The monomer–dimer gas on a three-dimensional net with coordination 4

The infinite net has sites A, B, C and D in each cell (r₁,r₂,r₃). The bonds are A–B(0,1,0), A–C, A–C(0,0,−1), A–D(−1,0,−1), B–C, B–D, B–D(0,0,−1), C–D and their translates, where a bare letter means cell 0. Dimers cover bonds, no two sharing a site, with activity z = 1/4. Bound the pressure p = lim (ln Z)/N per site.

Bounds are rounded outwards (lower ones down, upper ones up). Gaps and percentages come from the printed numbers.

By Heilmann–Lieb the matching polynomial's roots are real, with squares x ≤ 4(4 − 1) = 12. So p is the mean of g(x) = ½ ln(1 + (1/4)x), whose derivatives alternate in sign. By Godsil, ⟨xᵏ⟩ counts closed walks of length 2k on the tree of self-avoiding paths.

From A, the paths of 1, 2, … steps number 4, 12, 36, 100, 294, and the closed walks of 2, 4, … steps 4, 4² + 4×3 = 28, 4³ + 2×4×12 + 4×3² + 36 = 232, then 2084 and 19634.
From B or D, the paths of 1, 2, … steps number 4, 12, 34, 100, 290, and the closed walks of 2, 4, … steps 4, 4² + 4×3 = 28, 4³ + 2×4×12 + 4×3² + 34 = 230, then 2046 and 19112.
From C, the paths of 1, 2, … steps number 4, 12, 34, 102, 286, and the closed walks of 2, 4, … steps 4, 4² + 4×3 = 28, 4³ + 2×4×12 + 4×3² + 34 = 230, then 2048 and 19158.
With one ring of 3 bonds per cell, the mean first departs from that on the tree of all non-reversing paths at k = 3: 232 − 6×1/4 = 461/2.

For k = 0, 1, …, the moments mₖ = ⟨xᵏ⟩ begin 1, 4, 28, 461/2, 2056, 19254, 372683/2, 3693635/2. The means of (12 − x)xᵏ begin 8, 20, 211/2, 710, 5418, 89413/2.

A Gauss, Radau or Lobatto rule replaces the spectrum by a few weighted nodes with the same moments up to order K, fixing none, one or both ends of x's range as nodes. The others are the roots of a polynomial that is orthogonal under the weight which vanishes at those ends. The rule integrates a Hermite interpolant of g, whose remainder has one sign, so rules with a node at 0 give lower bounds and the others upper bounds.
K = 1: Lobatto gives (2/3) g(0) + (1/3) g(12), so p ≥ 0.231.
   Gauss gives g(4), so p ≤ 0.347.
K = 2: Radau gives (3/7) g(0) + (4/7) g(7), so p ≥ 0.289.
   Radau gives (16/19) g(5/2) + (3/19) g(12) ≈ 0.2044 + 0.1094, so p ≤ 0.314.
K = 3: Lobatto gives (74/211) g(0) + 0.56379 g(211/40) + (23/269) g(12) ≈ 0 + 0.23708 + 0.05927, so p ≥ 0.2963.
   Gauss, from the roots of 8x² − 79x + 92, gives 0.6306 g((79 − √3297)/16) + 0.36938 g((79 + √3297)/16) ≈ 0.09162 + 0.21083, so p ≤ 0.3025.
K = 4: Radau, from the roots of 184x² − 2360x + 5917, gives 0.2753 g(0) + 0.47044 g(3.4181) + 0.25425 g(9.4080) ≈ 0 + 0.14528 + 0.15376, so p ≥ 0.2990.
   Radau, from the roots of 592x² − 4760x + 4093, gives 0.5444 g(0.9791) + 0.40506 g(7.0614) + 0.050557 g(12) ≈ 0.05960 + 0.20601 + 0.03504, so p ≤ 0.3007.
K = 5: Lobatto, from the roots of 12279x² − 133820x + 269996, gives 0.2404 g(0) + 0.42622 g(2.6734) + 0.301857 g(8.22487) + 0.03148 g(12) ≈ 0 + 0.10908 + 0.16861 + 0.02182, so p ≥ 0.29951.
   Gauss, from the roots of 3258x³ − 51256x² + 198272x − 108889, gives 0.44958 g(0.65571) + 0.366957 g(5.11857) + 0.18346 g(9.9581) ≈ 0.034123 + 0.151190 + 0.114641, so p ≤ 0.29996.
K = 6: Radau, from the roots of 29697x³ − 552408x² + 2900108x − 3732503, gives 0.2021 g(0) + 0.365420 g(1.91145) + 0.294257 g(6.37404) + 0.1382235 g(10.31599) ≈ 0 + 0.071366 + 0.140215 + 0.088123, so p ≥ 0.29970.
   Radau, from the roots of 1558005x³ − 21495588x² + 70569260x − 31223027, gives 0.40375 g(0.52243) + 0.345958 g(4.25121) + 0.230175 g(9.02322) + 0.020117 g(12) ≈ 0.024781 + 0.125248 + 0.135854 + 0.013944, so p ≤ 0.29983.

Gaps are relative to the last row's midpoint, p ≈ 0.300, and K = 9 is skipped.
K | p ≥ | p ≤ | gap/p
6 | 0.29970 | 0.29983 | 0.043%
7 | 0.299739 | 0.299776 | 0.012%
8 | 0.299754 | 0.299766 | 0.0040%
10 | 0.29975891 | 0.29975982 | 0.00030%
11 | 0.29975916 | 0.29975944 | 9.3×10⁻⁵%
These rules and 16 exact moments took 4 s. The Mayer series begins 1/2 − 7/16 + 461/768 − 257/256 ≈ −0.3411, with growing terms from the second on. At K = 8, knowing only x ≤ 24 gives p ≤ 0.299770, and having no ceiling p ≤ 0.299776, which multiply the gap by 1.3 and 1.8.

The covered share of the sites is ρ = ⟨zx/(1 + zx)⟩. Its derivatives in x alternate too, and the rules without the top node are Padé approximants. These are the first few.
ρ ≤ 4z/(1 + 4z) = 0.5000
ρ ≥ 4z/(1 + 7z) ≥ 0.3636
ρ ≤ (32z + 92z²)/(8 + 79z + 92z²) ≤ 0.4105
ρ ≥ (736z + 4288z²)/(184 + 2360z + 5917z²) ≥ 0.3951
ρ ≤ (13032z + 113800z² + 108889z³)/(3258 + 51256z + 198272z² + 108889z³) ≤ 0.4002
K = 11 gives 0.3989595 ≤ ρ ≤ 0.3989629. The Bethe approximation, which ignores rings, gives p ≈ 0.30010, and that lies 0.11% of p above the upper bound. As z → ∞, the upper rule for ½⟨ln x⟩ puts the entropy of close-packed dimers at most 0.3368 per site, where the Brègman–Kahn–Lovász bound ln(4!)/8 is 0.3973.